H₈⁷⁺ as a regular octagon: a lower bound from the local energy of a combination of Slater functions

An electron moves around these fixed nuclei, with positions (x, y, z) in bohr:
  1: charge 1 at (1.83, 0, 0)
  2: charge 1 at (1.29, 1.29, 0)
  3: charge 1 at (0, 1.83, 0)
  4: charge 1 at (−1.29, 1.29, 0)
  5: charge 1 at (−1.83, 0, 0)
  6: charge 1 at (−1.29, −1.29, 0)
  7: charge 1 at (0, −1.83, 0)
  8: charge 1 at (1.29, −1.29, 0)
E is the ground-state energy. In atomic units, without the constant repulsion between the nuclei, H = −∇²/2 + V, where V is the sum over the nuclei of −(charge)/(distance from the nucleus). Write Δ for ∇².
A variational calculation with many Gaussians gives E ≈ −3.9789 (computed). The task is to prove a lower bound without a basis set.

Terms that are alike share a coefficient, and are written as sums:
  Σ is over all the nuclei
  Σ_K is over the pairs (1, 2), (1, 8), (2, 3), (3, 4), (4, 5), (5, 6), (6, 7) and (7, 8), 1.4 apart
  Σ_L is over the pairs (1, 5), (2, 6), (3, 7) and (4, 8), 3.7 apart
Inside a sum, a is the electron's distance from the first nucleus and b from the second. So |∇a| = 1 and Δa = 2/a, and c = ∇a·∇b is the cosine of the angle between the directions to the two nuclei. Also r² = x² + y² + z².

For a positive function P, which may have cusps but no kink across a surface, the local energy of φ = P is
  W = Hφ/φ = V − ΔP/(2P).
For any state ψ, integration by parts gives ⟨ψ|H − W|ψ⟩ = ∫|∇ψ − ψ∇φ/φ|²/2 ≥ 0, so E ≥ inf W (Barta's inequality). If P is a linear combination of fixed functions, W ≥ a given bound is one linear constraint on the coefficients for each point, so the best bound comes from linear programs, and needs no integrals. Only a few constraints are active. Adding a multiple of f to P changes W at the rate ((V − W)f − Δf/2)/P. The sum of these rates, weighted by the active constraints' Lagrange multipliers, is the rate at which the best bound starts to change, so it gives the coefficient's sign. The exception is an f that outgrows P far away, as a negative coefficient would then make P negative. Limits are for ε → 0⁺. Where W diverges, the constraint is that its leading coefficient is not negative, and the rates are those of that coefficient. The rates use the printed coefficients. Multipliers and optimized values are only computed. The multipliers add up to 1, apart from those where W diverges, and negligible ones are left out. “Proved” means that P > 0 and W ≥ the bound were verified for all configurations by interval arithmetic on boxes, with 1/r as a coordinate far away, and with each pole bounded through its coefficient. Proved bounds are rounded down, and the gaps and their percentages come from the bounds and E as printed.

Far away, W tends to −k²/2 if P falls off as exp(−kr), so the bound can only approach E if k ≤ √(−2E) ≈ 2.82. Start with equal orbitals on all the nuclei, P = Σ(exp(−2.7a)). At a nucleus, W has a pole with coefficient 2.7/P minus the charge. For one nucleus of each kind:
  nucleus 1: P ≈ 1.048, coefficient 1.576
No pole is negative, and E ≥ −6.6 is proved, which leaves a gap of 2.6 to the computed E. W is lowest at (0, 0, 0), 1.8 from nuclei 1, 2, 3, 4, 5, 6, 7 and 8, which is constraint (1).

Each new term comes from a scan of simple ones, with exponents and constants sized from the variational calculation. Every candidate in turn is added, with all the coefficients roughly optimized, and is set aside if that fails or makes them very large. One of the rest is picked by how close its bound comes to the computed E, with a penalty for a long formula. The other candidates shown are sampled afterwards, favouring those that gain, but leaving out any that beat it or nearly tie. Pairs of the candidates shown are tried too, though some may be skipped. A pair is kept only if it looks clearly better than those tried that include the term picked and have no tiny coefficient. The search also tries dropping a term that it added earlier. These tries are reported only when they are adopted.

Round 1. About 55 candidates are tried for a term βf, including these:
  f = z² exp(−2.7√(3 + r²))/(3 + r²), Δf = (2/(3 + r²) − 18.9z²/((3 + r²)√(3 + r²)) − 14z²/(3 + r²)² + 7.29r²z²/(3 + r²)² + 13.5r²z²/((3 + r²)²√(3 + r²)) + 8r²z²/(3 + r²)³) exp(−2.7√(3 + r²)).
  f = Σ_L(exp(−2.7a − 1.35b) + exp(−1.35a − 2.7b)), Δf = Σ_L((−5.4/a − 2.7/b + 1.8225(5 + 4c)) exp(−2.7a − 1.35b) + (−2.7/a − 5.4/b + 1.8225(5 + 4c)) exp(−1.35a − 2.7b)).
  f = Σ_L((a + b)² exp(−1.35a − 1.35b)), Δf = Σ_L((4(a + b)/a − 2.7(a + b)²/a + 4(a + b)/b − 2.7(a + b)²/b + 4(1 + c) − 10.8(1 + c)(a + b) + 3.645(1 + c)(a + b)²) exp(−1.35a − 1.35b)). It outgrows P far away, so β ≥ 0.
  f = Σ_L((a² − b²) exp(−4a) + (b² − a²) exp(−4b)), Δf = Σ_L((−24a + 8b²/a + 16a² − 16b² + 16bc) exp(−4a) + (8a²/b − 24b − 16a² + 16ac + 16b²) exp(−4b)).
  f = Σ_K((a + b)² exp(−1.35a − 1.35b)), Δf = Σ_K((4(a + b)/a − 2.7(a + b)²/a + 4(a + b)/b − 2.7(a + b)²/b + 4(1 + c) − 10.8(1 + c)(a + b) + 3.645(1 + c)(a + b)²) exp(−1.35a − 1.35b)). It outgrows P far away, so β ≥ 0.
With all the coefficients optimized again:
  f | rate at (1) | best β | bound
  z² exp(−2.7√(3 + r²))/(3 + r²) | −0.054 | −1.0 | −6.50
  Σ_L(exp(−2.7a − 1.35b) + exp(−1.35a − 2.7b)) | 0.29 | 8.4 | −5.79
  Σ_L((a + b)² exp(−1.35a − 1.35b)) | 20 | 7.6 | −4.58
  Σ_L((a² − b²) exp(−4a) + (b² − a²) exp(−4b)) | 2.7 | 0.041 | −6.43
  Σ_K((a + b)² exp(−1.35a − 1.35b)) | 29 | 1.4 | −4.88
Keep Σ_L((a + b)² exp(−1.35a − 1.35b)), so that P = Σ(exp(−2.7a)) + β Σ_L((a + b)² exp(−1.35a − 1.35b)).
With β = 7, E ≥ −4.58 is proved, which leaves a gap of 0.60.
At the optimum, the active constraint is:
  (1) (1.65, 0.5, 0), 0.53 from nucleus 1: multiplier 1

Round 2. About 55 candidates are tried for a term γf, including these:
  f = Σ_L(ab exp(−2a − 2b)), Δf = Σ_L((2a/b + 2b/a − 8a − 8b + 2c + 8ab − 4ac − 4bc + 8abc) exp(−2a − 2b)).
  f = Σ_K((a + b)² exp(−1.35a − 1.35b)).
  f = Σ_K((a − b) exp(−2.7a) + (b − a) exp(−2.7b)), Δf = Σ_K((2/a − 5.4(a − b)/a − 2/b + 5.4(c − 1) + 7.29(a − b)) exp(−2.7a) + (−2/a + 2/b − 5.4(b − a)/b + 5.4(c − 1) + 7.29(b − a)) exp(−2.7b)).
  f = Σ(a exp(−4a)), Δf = Σ((2/a − 16 + 16a) exp(−4a)).
With all the coefficients optimized again:
  f | rate at (1) | best γ | bound
  Σ_L(ab exp(−2a − 2b)) | −0.00052 | −270 | −4.48
  Σ_K((a + b)² exp(−1.35a − 1.35b)) | −0.16 | −0.25 | −4.54
  Σ_K((a − b) exp(−2.7a) + (b − a) exp(−2.7b)) | 0.77 | 0.22 | −4.24
  Σ(a exp(−4a)) | 0.088 | 0.58 | −4.54
Keep Σ_K((a − b) exp(−2.7a) + (b − a) exp(−2.7b)), so that P = Σ(exp(−2.7a)) + β Σ_L((a + b)² exp(−1.35a − 1.35b)) + γ Σ_K((a − b) exp(−2.7a) + (b − a) exp(−2.7b)).
With γ = 0.22 and β = 1.4, E ≥ −4.25 is proved, which leaves a gap of 0.27.
At the optimum, the active constraints are:
  (1) (1.18, 0.49, 0), 0.81 from nuclei 1 and 2: multiplier 1
  (2) (1.29 + ε, 1.29, 0), on nucleus 2: the coefficient of 1/ε in W, multiplier 0.22

Round 3. About 50 candidates are tried for a term δf, including these:
  f = Σ_K(exp(−2a − 2b)), Δf = Σ_K((−4/a − 4/b + 8 + 8c) exp(−2a − 2b)).
  f = Σ_K(b exp(−2.7a) + a exp(−2.7b)), Δf = Σ_K((2/b − 5.4b/a + 7.29b − 5.4c) exp(−2.7a) + (2/a − 5.4a/b + 7.29a − 5.4c) exp(−2.7b)).
  f = Σ_K(exp(−1.35a − 1.35b)), Δf = Σ_K((−2.7/a − 2.7/b + 3.645(1 + c)) exp(−1.35a − 1.35b)).
  f = Σ_K(ab exp(−2a − 2b)), Δf = Σ_K((2a/b + 2b/a − 8a − 8b + 2c + 8ab − 4ac − 4bc + 8abc) exp(−2a − 2b)).
With all the coefficients optimized again:
  f | rates at (1), (2) | weighted sum | best δ | bound
  Σ_K(exp(−2a − 2b)) | 0.067, 0.17 | 0.10 | 0.26 | −4.222
  Σ_K(b exp(−2.7a) + a exp(−2.7b)) | −1.9, 6.4 | −0.49 | −0.024 | −4.233
  Σ_K(exp(−1.35a − 1.35b)) | 0.14, 0.13 | 0.17 | 0.37 | −4.204
  Σ_K(ab exp(−2a − 2b)) | 0.091, −0.25 | 0.036 | 2.6 | −4.184
Keep Σ_K(ab exp(−2a − 2b)), so that P = Σ(exp(−2.7a)) + β Σ_L((a + b)² exp(−1.35a − 1.35b)) + γ Σ_K((a − b) exp(−2.7a) + (b − a) exp(−2.7b)) + δ Σ_K(ab exp(−2a − 2b)).
With δ = 2.6, γ = 0.14 and β = 2.1, E ≥ −4.19 is proved, which leaves a gap of 0.21.
At the optimum, the active constraints are:
  (1) (1.11, 0.62, 0), 0.69 from nucleus 2: multiplier 0.75
  (2) (3.4, 0, 0), 1.6 from nucleus 1: multiplier 0.25
  (3) (1.29 + ε, 1.29, 0), on nucleus 2: the coefficient of 1/ε in W, multiplier 0.17

Round 4. So far k = 2.7. Try other values in P = Σ(exp(−ka)) + β Σ_L((a + b)² exp(−0.5ka − 0.5kb)) + γ Σ_K((a − b) exp(−ka) + (b − a) exp(−kb)) + δ Σ_K(ab exp(−2a − 2b)), optimizing the coefficients for each:
  k = 2: −4.429
  k = 2.2: set aside (meaning that the optimization failed, or made a coefficient far larger)
  k = 2.4: set aside
  k = 2.6: −4.201
  k = 2.7: −4.184
  k = 2.8: −4.236
So k stays at 2.7.

Round 5. About 50 candidates are tried for a term ηf, including these:
  f = z² exp(−2.7√(3 + r²))/(3 + r²).
  f = exp(−4√(3 + r²)), Δf = (16r²/(3 + r²) + 4r²/((3 + r²)√(3 + r²)) − 12/√(3 + r²)) exp(−4√(3 + r²)).
  f = Σ(exp(−2.7a)/(1 + a)), Δf = Σ((−5.4/(a(1 + a)) + 7.29/(1 + a) − 2/(a(1 + a)²) + 5.4/(1 + a)² + 2/(1 + a)³) exp(−2.7a)).
  f = exp(−2.7√(3 + r²)), Δf = (7.29r²/(3 + r²) + 2.7r²/((3 + r²)√(3 + r²)) − 8.1/√(3 + r²)) exp(−2.7√(3 + r²)).
  f = Σ(a³ exp(−2.7a)), Δf = Σ((12a − 21.6a² + 7.29a³) exp(−2.7a)). It outgrows P far away, so η ≥ 0.
With all the coefficients optimized again:
  f | rates at (1), (2), (3) | weighted sum | best η | bound
  z² exp(−2.7√(3 + r²))/(3 + r²) | −0.00073, −0.000052, 0 | −0.00056 | −82 | −4.146
  exp(−4√(3 + r²)) | −0.00025, −0.000019, −0.000040 | −0.00020 | −120 | −4.161
  Σ(exp(−2.7a)/(1 + a)) | −0.33, −0.19, 2.5 | 0.13 | 0.21 | −4.163
  exp(−2.7√(3 + r²)) | −0.0016, −0.00037, −0.0011 | −0.0015 | −21 | −4.154
  Σ(a³ exp(−2.7a)) | −0.17, 4.2, −0.16 | 0.90 | 0.025 | −4.170
Keep z² exp(−2.7√(3 + r²))/(3 + r²), so that P = Σ(exp(−2.7a)) + β Σ_L((a + b)² exp(−1.35a − 1.35b)) + γ Σ_K((a − b) exp(−2.7a) + (b − a) exp(−2.7b)) + δ Σ_K(ab exp(−2a − 2b)) + ηz² exp(−2.7√(3 + r²))/(3 + r²).
With η = −80, δ = 2, γ = 0.157 and β = 2.1, E ≥ −4.152 is proved, which leaves a gap of 0.17.

Round 6. About 50 candidates are tried for a term ζf, including these:
  f = Σ_K(b exp(−2.7a) + a exp(−2.7b)).
  f = Σ(a exp(−4a)).
  f = Σ_K(exp(−2.7b)/(1 + a) + exp(−2.7a)/(1 + b)), Δf = Σ_K((−5.4/(a(1 + b)) + 7.29/(1 + b) − 2/(b(1 + b)²) + 5.4c/(1 + b)² + 2/(1 + b)³) exp(−2.7a) + (−5.4/(b(1 + a)) + 7.29/(1 + a) − 2/(a(1 + a)²) + 5.4c/(1 + a)² + 2/(1 + a)³) exp(−2.7b)).
  f = Σ(a³ exp(−2.7a)). It outgrows P far away, so ζ ≥ 0.
  f = Σ_K(exp(−1.35a − 1.35b)).
With all the coefficients optimized again:
  f | best ζ | bound
  Σ_K(b exp(−2.7a) + a exp(−2.7b)) | no gain (meaning under about 1% of what is left to gain)
  Σ(a exp(−4a)) | −0.16 | −4.111
  Σ_K(exp(−2.7b)/(1 + a) + exp(−2.7a)/(1 + b)) | 0.15 | −4.140
  Σ(a³ exp(−2.7a)) | 0.036 | −4.123
  Σ_K(exp(−1.35a − 1.35b)) | 0.20 | −4.133
Keep Σ(a exp(−4a)), so that P = Σ(exp(−2.7a)) + β Σ_L((a + b)² exp(−1.35a − 1.35b)) + γ Σ_K((a − b) exp(−2.7a) + (b − a) exp(−2.7b)) + δ Σ_K(ab exp(−2a − 2b)) + ηz² exp(−2.7√(3 + r²))/(3 + r²) + ζ Σ(a exp(−4a)).
With ζ = −0.2, η = −60, δ = 1.3, γ = 0.2 and β = 1.7, E ≥ −4.116 is proved, which leaves a gap of 0.14.

Round 7. About 45 candidates are tried for a term κf, including these:
  f = Σ_K(b exp(−2.7a) + a exp(−2.7b)).
  f = Σ(a³ exp(−2.7a)). It outgrows P far away, so κ ≥ 0.
  f = Σ_L((a + b) exp(−1.35a − 1.35b)), Δf = Σ_L((2/a − 2.7(a + b)/a + 2/b − 2.7(a + b)/b − 5.4(1 + c) + 3.645(1 + c)(a + b)) exp(−1.35a − 1.35b)).
  f = Σ_K(exp(−2.7b)/(1 + a) + exp(−2.7a)/(1 + b)).
  f = Σ_K((a + b)² exp(−1.35a − 1.35b)).
With all the coefficients optimized again:
  f | best κ | bound
  Σ_K(b exp(−2.7a) + a exp(−2.7b)) | 0.063 | −4.098
  Σ(a³ exp(−2.7a)) | 0.022 | −4.090
  Σ_L((a + b) exp(−1.35a − 1.35b)) | −0.41 | −4.109
  Σ_K(exp(−2.7b)/(1 + a) + exp(−2.7a)/(1 + b)) | −0.21 | −4.097
  Σ_K((a + b)² exp(−1.35a − 1.35b)) | 0.018 | −4.093
Keep Σ(a³ exp(−2.7a)), so that P = Σ(exp(−2.7a)) + β Σ_L((a + b)² exp(−1.35a − 1.35b)) + γ Σ_K((a − b) exp(−2.7a) + (b − a) exp(−2.7b)) + δ Σ_K(ab exp(−2a − 2b)) + ηz² exp(−2.7√(3 + r²))/(3 + r²) + ζ Σ(a exp(−4a)) + κ Σ(a³ exp(−2.7a)).
With κ = 0.02, ζ = −0.3, η = −40, δ = 2.4, γ = 0.19 and β = 1.31, E ≥ −4.094 is proved, which leaves a gap of 0.12.

In all, P = Σ(exp(−2.7a)) + 1.31 Σ_L((a + b)² exp(−1.35a − 1.35b)) + 0.19 Σ_K((a − b) exp(−2.7a) + (b − a) exp(−2.7b)) + 2.4 Σ_K(ab exp(−2a − 2b)) − 40z² exp(−2.7√(3 + r²))/(3 + r²) − 0.3 Σ(a exp(−4a)) + 0.02 Σ(a³ exp(−2.7a))
gives E ≥ −4.094. The gap is 2.9% of the binding energy, −E.